Delsarte–Yudin and Cohn–Woo three-point bounds for 45 particles on the sphere S¹⁵ with the Gaussian core exp(−r²)

N = 45 classical particles lie on the unit sphere in ℝ¹⁶, and r is the chord between two. The energy E sums exp(−r²) over all 990 pairs, and E₀ is its minimum.

Bounds are rounded outwards (lower ones down, upper ones up). The percentages that pairs and triples leave or close come from the printed bounds.

With t = x·y = 1 − r²/2, a pair has f(t) = exp(2t − 2). The zonal polynomials of S¹⁵ are P₁ = t, P₂ = (16t² − 1)/15, P₃ = (6t³ − t)/5, P₄ = (120t⁴ − 36t² + 1)/85, … By the addition theorem, each structure factor S_k = 1 + (2/45) Σ_pairs P_k(t) is a sum of squares. For h = Σ c_k P_k,
E = 1012.5 c₀ − 22.5 h(1) + Σ_pairs (f − h) + 22.5 Σ_(k≥1) c_k S_k,
so E₀ ≥ 1012.5 c₀ − 22.5 h(1) if h ≤ f and c₁, c₂, … ≥ 0.

Where should h touch f? The uniform moments are ⟨t^j⟩ = 0, 1/16, 0, 1/96, … If S₁ to S_m vanished, a particle's 44 partners would have Σ t^j = 45⟨t^j⟩ − 1 = −1, 29/16, −1, −17/32, … up to j = m. Rule m, the Gauss or Radau quadrature for these sums, puts w partners at each root t of a polynomial. As f's derivatives are nonnegative, its Hermite interpolant there is an h ≤ f. Each has c_k ≥ 0, and proves E₀ ≥ 22.5 Σ w f. The last column is the rule's own 1 + Σ w P_(m+1)(t), which no real configuration can make negative. All entries are calculated from the unrounded t and w.
m | polynomial | t (w) | f(t) | lower bound | S_(m+1)
1 | 44t + 1 | −0.023 (44) | 0.1293 | 128.02 | −1.9
2 | (t + 1)(688t − 13) | −1 (1.8), 0.019 (42.2) | 0.01832, 0.1405 | 134.19 | −0.96
3 | 448t² + 240t − 13 | −0.585 (5.01), 0.050 (38.99) | 0.04198, 0.1494 | 135.831 | 1.6
At m = 4, the rule has a root outside (−1, 1). Rule 3 has S₅ = 1.1, S₆ = 0.84, S₇ = 1.0, S₈ = 1.0, S₉ = 1.0, and nothing negative up to k = 16, so by duality those degrees add nothing.

For an explicit h of degree 3, round the nodes to −0.6, −0.6, 0.05, 0.05 (doubled where h is tangent). Calculated unrounded and shown to 6 decimals, f's divided differences are
order 0: 0.040762, 0.040762, 0.149569, 0.149569
order 1: 0.081524, 0.167394, 0.299137
order 2: 0.132108, 0.202681
order 3: 0.108574
h = 0.040762 + 0.081524(t + 0.6) + 0.132108(t + 0.6)² + 0.108574(t + 0.6)²(t − 0.05)
= 0.135281 + 0.272626t + 0.256968t² + 0.108574t³
= 0.151342 + 0.290722 P₁ + 0.240908 P₂ + 0.090479 P₃.
Here f − h = (t + 0.6)²(t − 0.05)² f⁽⁴⁾(ξ)/24 ≥ 0, h(1) = 0.77345 and E₀ ≥ 135.83.

Could real particles follow rule 3? Call its shells A, B. The polynomials ℓ_a = Σ ℓ_ak P_k that are 1 on shell a and 0 on the others are 0.0781 − 1.5751 P₁, 0.9219 + 1.5751 P₁. Sums of their products would be uniform averages, so a pair in shell c, at t, would carry 45 Σ ℓ_ak ℓ_bk P_k(t)/n_k − ℓ_a(1)δ_bc − ℓ_b(1)δ_ac triangles with the other sides a and b, where n_k = 1, 16 counts harmonics. The table uses the unrounded t and ℓ.
ab on c | Gram determinant | count
AA on A | −0.429 | −0.816
AB on A | 0.346 | 4.827
BB on A | 0.65 | 34.162
AA on B | 0.346 | 0.62
AB on B | 0.65 | 4.391
BB on B | 0.993 | 33.598
The count is negative for AA on A. About one particle, each of its B partners would see others at azimuthal cosines −0.589 (×4.391), 0.047 (×33.598), so (from the unrounded values) their structure factors on S¹⁴ would start 0, 0, 0.13, 1.54, 1.14, 0.83.

For three distinct particles x, y, z let u = x·y, v = x·z, p = y·z − uv and q = (1 − u²)(1 − v²). The zonal polynomials of the azimuths about x become Q₀ = 1, Q₁ = p, Q₂ = (15p² − q)/14, Q₃ = (17p³ − 3pq)/14, Q₄ = (323p⁴ − 102p²q + 3q²)/224, Q₅ = (399p⁵ − 190p³q + 15pq²)/224, … Averaged over triples, M_k[i, j] = 43⟨u^i v^j Q_k⟩ + ⟨u^(i+j) (1 − u²)^k⟩ is positive semidefinite, by the same addition theorem, and the Gram determinant requires q ≥ p². A semidefinite program adds this up to total degree D, and interval arithmetic verifies its bound.
D | moments | nearest shells t (w) with w > 0.06, uncertified | lower bound | seconds
6 | 22 | −1 (0.1), −0.58 (4.7), 0.01 (18.4), 0.08 (20.8) | 135.876 | 0.1
8 | 40 | −0.68 (3), −0.21 (5.3), 0.06 (35.4), 0.43 (0.3) | 136.053 | 0.2
10 | 66 | −1 (0.1), −0.7 (2.8), −0.28 (0.7), −0.01 (33), 0.2 (7.4) | 136.0968 | 0.3
12 | 101 | −0.7 (3), 0 (36.3), 0.25 (4.6) | 136.1042 | 2.6
14 | 146 | −0.7 (3), 0 (36.3), 0.25 (4.6) | 136.1043 | 7.5
16 | 203 | −0.7 (3), 0 (36.3), 0.25 (4.6) | no gain | 10

The best of 1000 numerical descents has, numerically, 4 kinds of site (40 + 2 + 2 + 1), with t from −0.826 to 0.365. Its verified energy gives 136.1043 ≤ E₀ ≤ 136.1817. Random positions average 151.69, so the correlation energy (the amount that the upper bound saves) is 15.51. Pairs alone leave 2.3% of the correlation energy. Triples close 12.8% of that at D = 6, 63.3% at D = 8, 75.8% at D = 10, 77.9% at D = 12, 77.9% at D = 14 and 77.9% at D = 16, leaving 0.50%.

At D = 8 the gain over pairs (uncertified) falls to 60% without M₀, 15% without M₁ and 43% without M₂. It stays above 95% without any one of q ≥ p², M₃ and M₄. At D = 14, S₁ to S₅ are 0, 0.00050, 0, 1.8, 0.80 in the relaxed optimum (where 0 means under 10⁻⁴) and 9.5×10⁻¹⁰, 0.0016, 0.00047, 1.9, 0.63 in the trial. On the trial, the certificate's slack comes from penalized triangles (49%), pairs off the contacts (20%), M₂ (14%), M₃ (13%) and smaller terms (4%).